Beyond T2 with three-electron density matrices: nitrogen trifluoride (NF₃) with N–F at 1.6 Å, (6e, 6o)

The model geometry is C3v, with these bond lengths in Å: each N–F 1.35. Angle: F1–N–F2 102°. From there N–F1, N–F2 and N–F3 are set to 1.6 Å, the pieces moving rigidly. H is the Coulomb Hamiltonian of 6 electrons in the 6 natural orbitals of a ¹A′ CASSCF/cc-pVDZ solution, with 14 inner orbitals (9 a′, 5 a″) kept full. This finite model is defined by its integrals in double precision, and its lower bounds say nothing about the continuum.

Orbitals (Cs labels; main atomic weights):
1 (a′): σ(N–F1); F1 2p 43%, N 2p 35%
2 (a″): σ(N–F2, N–F3); F2/F3 2p 65%, N 2p 35%
3 (a′): σ(N–F); N 2p 50%, F 2p 50%
4 (a′): σ*(N–F); F 2p 46%, N 2p 41%
5 (a′): σ*(N–F1); N 2p 60%, F1 2p 23%
6 (a″): σ*(N–F2, N–F3); N 2p 60%, F2/F3 2p 35%

The determinant Φ with occupations |222000⟩ lies at −352.4186 hartree. E is H's lowest singlet eigenvalue, in millihartree (mEh) from there, and −E will be called the correlation energy. How much of the gap that the two-electron conditions leave do the four three-electron conditions close, and which of them matter?

Energy bounds are rounded outwards (lower ones down, upper ones up). The gaps and percentages that follow come from the printed numbers, except the last sentence's shares, which are rounded to add up to 100%.

⟨H⟩ is linear in the one- and two-electron density matrices (the moments), so its minimum under conditions that every state obeys is a lower bound, here certified in interval arithmetic. The minimizing moments are called the optimum. With annihilators a, occupations n = a†a and their total N, ⟨B†B⟩ ≥ 0 for any linear combination B of monomials aa (D), a†a† (Q) or a†a (G). For aaa (T1) or a†aa (T2), the three-electron terms cancel in ⟨B†B + BB†⟩ ≥ 0. The moments are spin-invariant, and obey the sum rules ⟨X(N − 6)⟩ = ⟨XS_z⟩ = 0 for X = 1 or a†a.

Full CI (95 ¹A′ functions) gives a state Ψ with the leading weights |222000⟩ 0.817, |121110⟩ 0.031, |211101⟩ 0.031, |220200⟩ 0.018, |022020⟩ 0.018, |202002⟩ 0.018. Ψ proves E ≤ −208.4665 and is numerically exact, so a lower bound's gap to that is its own slack. With two-electron moments alone:
conditions | E ≥ | gap | gap over −E | seconds
DQG | −217.83 | 9.3635 | 4.5% | 0.07
DQG+T1 | −212.36 | 3.8935 | 1.9% | 0.1
DQG+T1+T2 | −209.138 | 0.6715 | 0.32% | 0.6

T1 and T2 each ask only that a sum of two squares be positive. With three-electron moments as further unknowns, each square can be held positive alone: ⟨B†B⟩ ≥ 0 for B of type aaa (D3) and a†a†a† (Q3), which add up to T1, and a†aa (E3) and a†a†a (F3), which add up to T2. The sum rules, now also with X = a†a†aa, tie the 20 electron triples to the 15 pairs. The unknowns grow from 204 to 1,579, and the new conditions are matrices of these sizes, by spatial symmetry.
operators | a′ | a″
D3, Q3, spin 1/2 | 36 | 34
D3, Q3, spin 3/2 | 8 | 12
E3, F3, spin 1/2 | 112 | 104
E3, F3, spin 3/2 | 44 | 46

Each line below adds some of them to DQG+T1+T2. An eigenvalue is the least value of a condition's mean square over B with coefficients of norm 1, and the last column has those below −10⁻⁵ of the conditions left out, at the optimum found. That optimum is uncertified. Its three-electron moments do not enter ⟨H⟩ and need not be unique, so one violated inequality can sometimes be mended at no cost, even where the whole condition cannot.
added | E ≥ | gap over −E | share of the DQG+T1+T2 gap closed | seconds | eigenvalues
D3 and Q3 | −209.137 | 0.32% | 0.1% | 3.3 | E3 −0.0022, F3 −0.0025
E3 | −208.5219 | 0.027% | 92% | 4.9 | D3 −0.00002, Q3 −0.00039, F3 −0.00061
F3 | −208.5252 | 0.028% | 91% | 4.5 | D3 −0.00037, E3 −0.00047
E3 and F3 | −208.4893 | 0.011% | 97% | 5.1 | –
all four | −208.4885 | 0.011% | 97% | 5.8 | –

With D3 and Q3, the optimum violates F3, for example on orbitals 1 [σ(N–F1)], 2 [σ(N–F2, N–F3)], 3 [σ(N–F)], 5 [σ*(N–F1)] and 6 [σ*(N–F2, N–F3)]. Take B₁ = a†₃↑a†₆↑a₂↓, B₂ = a†₃↑a†₅↑a₁↓, B₃ = a†₁↑a†₃↑a₅↓ and B₄ = a†₂↑a†₃↑a₆↓.
rounded mean of | Ψ | optimum
B₁†B₁ = n₂↓(1−n₃↑)(1−n₆↑) = n₂↓ − n₂↓n₃↑ − n₂↓n₆↑ + n₂↓n₃↑n₆↑ | 0.0393 | 0.0400
B₂†B₂ = n₁↓(1−n₃↑)(1−n₅↑) | 0.0393 | 0.0400
B₃†B₃ = (1−n₁↑)(1−n₃↑)n₅↓ | 0.0035 | 0.0031
B₄†B₄ = (1−n₂↑)(1−n₃↑)n₆↓ | 0.0035 | 0.0031
B₁†B₂ = −(1−n₃↑)a†₂↓a†₅↑a₆↑a₁↓ | 0.0070 | 0.0065
B₁†B₃ = −(1−n₃↑)a†₁↑a†₂↓a₆↑a₅↓ | −0.0037 | −0.0039
B₁†B₄ = (1−n₃↑)a†₂↑a†₂↓a₆↓a₆↑ | −0.0102 | −0.0102
B₂†B₃ = (1−n₃↑)a†₁↑a†₁↓a₅↓a₅↑ | −0.0102 | −0.0102
B₂†B₄ = −(1−n₃↑)a†₁↓a†₂↑a₆↓a₅↑ | −0.0037 | −0.0039
B₃†B₄ = −(1−n₃↑)a†₂↑a†₅↓a₆↓a₁↑ | 0.0013 | 0.0001
For B = B₁ + B₂ + 3B₃ + 3B₄, the last column gives ⟨B†B⟩ = 0.0400 + 0.0400 + 9×0.0031 + 9×0.0031 + 2×0.0065 − 6×0.0039 − 6×0.0102 − 6×0.0102 − 6×0.0039 + 18×0.0001 = −0.0186, against 0.0122 in Ψ. T2 lets this pass, because the optimum's ⟨BB†⟩ is about 14, which makes up for it. Imposing this 4×4 block alone gains next to nothing.

The optima can be compared with Ψ. In this selection, n with no arrow counts both spins, and S is an orbital's spin.
rounded mean of | Ψ | all four | DQG+T1+T2 | DQG
n₁, n₂ | 1.873 | 1.873 | 1.872 | 1.871
n₃ | 1.866 | 1.866 | 1.864 | 1.842
n₄ | 0.154 | 0.155 | 0.156 | 0.157
n₅, n₆ | 0.117 | 0.117 | 0.118 | 0.129
a†₅↑a†₅↓a₁↓a₁↑ | −0.138 | −0.138 | −0.139 | −0.169
a†₄↑a†₄↓a₃↓a₃↑ | −0.136 | −0.137 | −0.139 | −0.180
a†₄↑a†₄↓a₁↓a₁↑ | −0.076 | −0.076 | −0.075 | −0.071
S₄·S₅ | −0.031 | −0.031 | −0.031 | −0.027
S₁·S₃ | −0.028 | −0.028 | −0.029 | −0.020

So −208.4885 ≤ E ≤ −208.4665. The three-electron conditions divide the gap by about 0.6715/0.0220 = 31, for 9.7 times the run time. What is left is the sum of the certificate's squares in Ψ. In the one found, before rounding, E3 holds 50%, F3 holds 46% and the others 4%.